Heat-bath dynamics of a binary source with two bits of memory

A doubly infinite stationary sequence of bits continues with a 1 after 00, 01, 10 and 11 with probabilities 1/3, 1/4, 2/3 and 1/2. At rate 1 each site is redrawn given all the others. Bound the generator's gap Δ in equilibrium.

All bounds are rounded outwards (lower ones down, upper ones up), and net rates are rounded down. The percentage width comes from the printed bounds, as does the percentage after “at least”, which is rounded down.

Minus the generator is H = Σhᵢ, with projectors hᵢ = 1 − (conditional average over site i). In each context, with a dot for that site, the odds of 0:1 are
32:9 in 00·00
8:9 in 00·01 10·00
4:1 in 00·10 01·00
4:3 in 00·11 11·00
1:1 in 01·01 10·10
6:1 in 01·10
2:1 in 01·11 11·10
2:9 in 10·01
1:3 in 10·11 11·01
2:3 in 11·11

Path coupling gives Δ ≥ κ if a one-site difference between two copies always heals faster, by κ, than it spreads. It spreads to a neighbour at the difference of that neighbour's two flip rates. The worst contexts, one for each net rate:
context | healing rate | spreading rates at offsets −2,−1,1,2 | net
0011·1100 | 1 | 8/35, 1/6, 1/6, 8/35 | 22/105
0011·1101 | 1 | 8/35, 1/6, 1/6, 1/4 | 79/420
1010·1111 | 1 | 54/187, 1/6, 2/21, 4/15 | 0.182
1011·1101 | 1 | 1/4, 1/6, 1/6, 1/4 | 1/6
0010·1111 | 1 | 216/697, 1/6, 2/21, 4/15 | 0.161
So Δ ≥ 0.161. Taking each rate at its worst over all contexts, as Dobrushin does, leaves only 1 − 9/28 − 1/6 − 1/6 − 9/28 = 1/42.

H² is H plus anticommutators, and only nearby ones can be negative. They obey {hᵢ,hⱼ} ≥ −c(hᵢ + hⱼ), with c the largest canonical correlation below 1 between the two sites, given the rest. The leading cases at each distance, one for each nonzero value:
context | joint weights | c²
00··10 | [[16,4], [18,3]] | 24²/(20·21·34·7) = 24/4165
00··11 | [[16,12], [18,9]] | 72²/(28·27·34·21) = 8/833
01··01 | [[4,18], [1,3]] | 6²/(22·4·5·21) = 3/770
01··10 | [[2,2], [2,1]] | 2²/(4·3·4·3) = 1/36
01··11 | [[2,6], [2,3]] | 6²/(8·5·4·9) = 1/40
10··11 | [[4,3], [18,9]] | 18²/(7·27·22·12) = 1/154
11··11 | [[2,6], [6,9]] | 18²/(8·15·8·15) = 9/400
00·0·00 | [[256,72], [72,81]] | 15552²/(328·153·328·153) = 0.0960
00·0·10 | [[32,8], [9,9]] | 216²/(40·18·41·17) = 0.0930
00·0·11 | [[32,24], [9,27]] | 648²/(56·36·41·51) = 0.0996
01·0·10 | [[4,1], [1,1]] | 3²/(5·2·5·2) = 9/100
01·0·11 | [[4,3], [1,3]] | 9²/(7·4·5·6) = 27/280
10·0·11 | [[8,6], [9,27]] | 162²/(14·36·17·33) = 0.0928
11·0·11 | [[4,3], [3,9]] | 27²/(7·12·7·12) = 81/784
So c ≤ 1/6 and 9/28 at distances 1 and 2: H² ≥ (1 − 2Σc)H gives Δ ≥ 1/42.

The transfer matrix on 00, 01, 10, 11 is [[8,4,0,0], [0,0,9,3], [4,8,0,0], [0,0,6,6]]/12. From (2x − 1)(x − 1)(6x² + 2x − 1) = 0 its top eigenvalue is 1, with left vector (2, 2, 2, 1) and right (1, 1, 1, 1). So P(000) = 4/21, P(001) = 2/21, P(010) = 3/14, P(011) = 1/14, P(100) = 2/21, P(101) = 4/21, P(110) = 1/14, P(111) = 1/14.

Upper bounds. A test function Σₓe^(ikx)uₓ gives Δ ≤ f/S, its Dirichlet form over its variance, per site. Below, [w] is 1 where the string w occurs and 0 elsewhere. For u = [0] at k = π, f sums probability × rate × |change|² over one direction of each move that contributes: 00(1→0)00 1/42 × 32/41 × 1; 00(1→0)01 1/21 × 8/17 × 1; 00(1→0)10 1/84 × 4/5 × 1; 00(1→0)11 1/84 × 4/7 × 1; 10(1→0)00 1/21 × 8/17 × 1; 10(1→0)01 2/21 × 2/11 × 1; 10(1→0)10 1/42 × 1/2 × 1; 10(1→0)11 1/42 × 1/4 × 1; 01(1→0)00 1/84 × 4/5 × 1; 01(1→0)01 1/42 × 1/2 × 1; 01(1→0)10 1/56 × 6/7 × 1; 01(1→0)11 1/56 × 2/3 × 1; 11(1→0)00 1/84 × 4/7 × 1; 11(1→0)01 1/42 × 1/4 × 1; 11(1→0)10 1/56 × 2/3 × 1; 11(1→0)11 1/56 × 2/5 × 1. S is the Fourier sum of the covariances at all distances. The best few distinct bounds from each length of string, with k the best multiple of π/2 or π/3 for each u:
u | mean | covariance at distance 0, 1, … | k | S | f | Δ ≤
[0] | 4/7 | 12/49, −2/49, 23/294 | π | 40/63 | 0.195 | 0.308
[00] | 2/7 | 10/49, 16/147, 20/441 | 0 | 30/49 | 0.39124 | 0.640
[01] | 2/7 | 10/49, −4/49, 3/49 | π | 2/3 | 0.264 | 0.396
[010] | 3/14 | 33/196, −9/196, 3/49 | π | 15/28 | 0.2086 | 0.390
[101] | 4/21 | 68/441, −16/441, 26/441 | π | 268/567 | 0.196 | 0.415
[0101] | 1/7 | 6/49, −1/49, 5/98, −1/49 | π | 8/21 | 0.201 | 0.528
Optimizing u on 3, 4, 5, 7, 9 sites (4, 8, 16, 64, 256 parameters, 0.5 s) gives Δ ≤ 0.3074, 0.3074, 0.3072, 0.3072, 0.3072 at k = π.

Lower bounds. Let εₘ be the least nonzero level of m consecutive terms with the worst fixed boundary. Terms more than 2 apart commute, so their products are ≥ 0, and ‖h‖ ≤ 1. Squaring the block and adding its translates, as Knabe did, then gives Δ ≥ (mεₘ − 2²)/(m − 2), which no length below makes positive. A semidefinite program also finds a γ for which H² − γH splits into positive m-term pieces and positive distant products, so Δ ≥ γ.
m | largest matrix | εₘ ≥ | that boundary | unknowns in the program | γ | seconds
3 | 8 | 0.6400 | 11…11 | 96 | 0.294 | 0.1
4 | 16 | 0.5427 | 11…11 | 448 | 0.3031 | 0.2
5 | 32 | 0.4819 | 11…11 | 1920 | 0.3045 | 3
6 | 64 | 0.4390 | 11…11 | – | not run | 0.05
7 | 128 | 0.4130 | 11…11 | – | not run | 0.1
8 | 256 | 0.3925 | 11…11 | – | not run | 0.7

So 0.3045 ≤ Δ ≤ 0.3072, a width of 0.88% of the upper bound. The level ε₈ exceeds Δ by at least 27%.